Which solvable potential comes closest to the Pöschl–Teller well in two dimensions?

In the continuum in two dimensions, H = −∇² + V(r) (ħ = 1, mass ½), with V(r) = −240 sech²(r). With n radial nodes, bound the levels (n = 0, |m| = 1), (n = 0, |m| = 2) and (n = 1, |m| = 1) by pointwise comparison with solvable potentials. Errors, in brackets, are relative to the binding energy.

Bounds are rounded outwards (lower ones down, upper ones up); bounds on U − W may have an extra margin. Errors and the gap come from the printed numbers.

Let U be V plus the centrifugal term. If U − W ≥ c everywhere, min–max puts each level above c plus W's level, and U − W ≤ c puts it below. Each c is proved in interval arithmetic, for rounded parameters. Only some of the forms tried are listed. On each side the last is the best, leaving aside any that barely improves on a simpler one. Errors are measured from the middle of the node count's interval.

For n = 0, |m| = 1, U = −240 sech²(r) + 0.75/r², and a validated node count gives −182.00716 < E < −182.00715.
- The Coulomb form, W = s(s − 1)/r² − b/r, has the level −b²/(2n + 2s)². With s = 1.5 and b = 14: W = 0.75/r² − 14/r and U − W ≥ −173.3, tightest at r ≈ 0.32. Adding −(14/3)² ≈ −21.8 gives E ≥ −196 (7.7%).
- The Pöschl–Teller form, W = α²s(s − 1)/sinh²(αr) − α²b(b + 1) sech²(αr), has the level −α²(b − s − 2n)² if b > s + 2n. With α = 1, s = 1.49 and b = 14.9: W = 0.7301/sinh²(r) − 236.91 sech²(r) and U − W ≥ −2.369, tightest at r ≈ 0.29. Adding −(1·13.41)² ≈ −179.828 gives E ≥ −182.20 (0.11%).
- From below, the search found no gain from moving s away from 1.5 in the Coulomb form.
- The oscillator form, W = s(s − 1)/r² + b²r², has the level b(4n + 2s + 1). With s = 1.5 and b = 14.1: W = 0.75/r² + 198.81r² and U − W ≤ −237.13, tightest at r ≈ 0.38. Adding 14.1·4 ≈ 56.40 gives E ≤ −180.7 (0.72%).
- Pöschl–Teller, with α = 1, s = 1.5 and b = 15: W = 0.75/sinh²(r) − 240 sech²(r) and U − W ≤ 0.25002, tightest at r = 0. Adding −(1·13.5)² ≈ −182.25000 gives E ≤ −181.9999 (0.0040%).
- From above, the search found no gain from moving s away from 1.5 in the oscillator form.
The gap is 0.11%. This is how far the two best curves lie from U:
r | 0.12 | 0.22 | 0.35 | 0.5 | 0.67
probability inside r | 2% | 15% | 50% | 85% | 98%
Pöschl–Teller, below | 0.948 | 0.076 | 0.029 | 0.250 | 0.604
Pöschl–Teller, above | 0.001 | 0.002 | 0.006 | 0.012 | 0.021

For n = 0, |m| = 2, U = −240 sech²(r) + 3.75/r², and a validated node count gives −155.0558 < E < −155.0557.
- Coulomb, with s = 2.5 and b = 29.2: W = 3.75/r² − 29.2/r and U − W ≥ −132.7, tightest at r ≈ 0.43. Adding −(29.2/5)² ≈ −34.1 gives E ≥ −167 (7.7%).
- Pöschl–Teller, with α = 1, s = 2.49 and b = 14.9: W = 3.7101/sinh²(r) − 236.91 sech²(r) and U − W ≥ −1.209, tightest at r ≈ 0.36. Adding −(1·12.41)² ≈ −154.008 gives E ≥ −155.22 (0.11%).
- Oscillator, with s = 2.5 and b = 13.4: W = 3.75/r² + 179.56r² and U − W ≤ −233.57, tightest at r ≈ 0.48. Adding 13.4·6 ≈ 80.40 gives E ≤ −153.1 (1.3%).
- Pöschl–Teller, with α = 1, s = 2.5 and b = 15: W = 3.75/sinh²(r) − 240 sech²(r) and U − W ≤ 1.2501, tightest at r = 0. Adding −(1·12.5)² ≈ −156.2500 gives E ≤ −154.999 (0.037%).

For n = 1, |m| = 1, U = −240 sech²(r) + 0.75/r², and a validated node count gives −132.0161 < E < −132.0160.
- Coulomb, with s = 1.5 and b = 29.5: W = 0.75/r² − 29.5/r and U − W ≥ −132, tightest at r ≈ 0.43. Adding −(29.5/5)² ≈ −34.8 gives E ≥ −167 (26%).
- Pöschl–Teller, with α = 1, s = 1.5 and b = 15: W = 0.75/sinh²(r) − 240 sech²(r) and U − W ≥ 0, tightest at r = ∞. Adding −(1·11.5)² ≈ −132.250 gives E ≥ −132.25 (0.18%).
- Oscillator, with s = 1.5 and b = 12.7: W = 0.75/r² + 161.29r² and U − W ≤ −228.65, tightest at r ≈ 0.56. Adding 12.7·8 ≈ 101.60 gives E ≤ −127.0 (3.8%).
- Pöschl–Teller, with α = 1, s = 1.5 and b = 15: W = 0.75/sinh²(r) − 240 sech²(r) and U − W ≤ 0.2501, tightest at r = 0. Adding −(1·11.5)² ≈ −132.2500 gives E ≤ −131.999 (0.013%).

By these comparisons, the step from (n = 0, |m| = 2) up to (n = 1, |m| = 1) is between 22.74 and 23.23, which proves their order.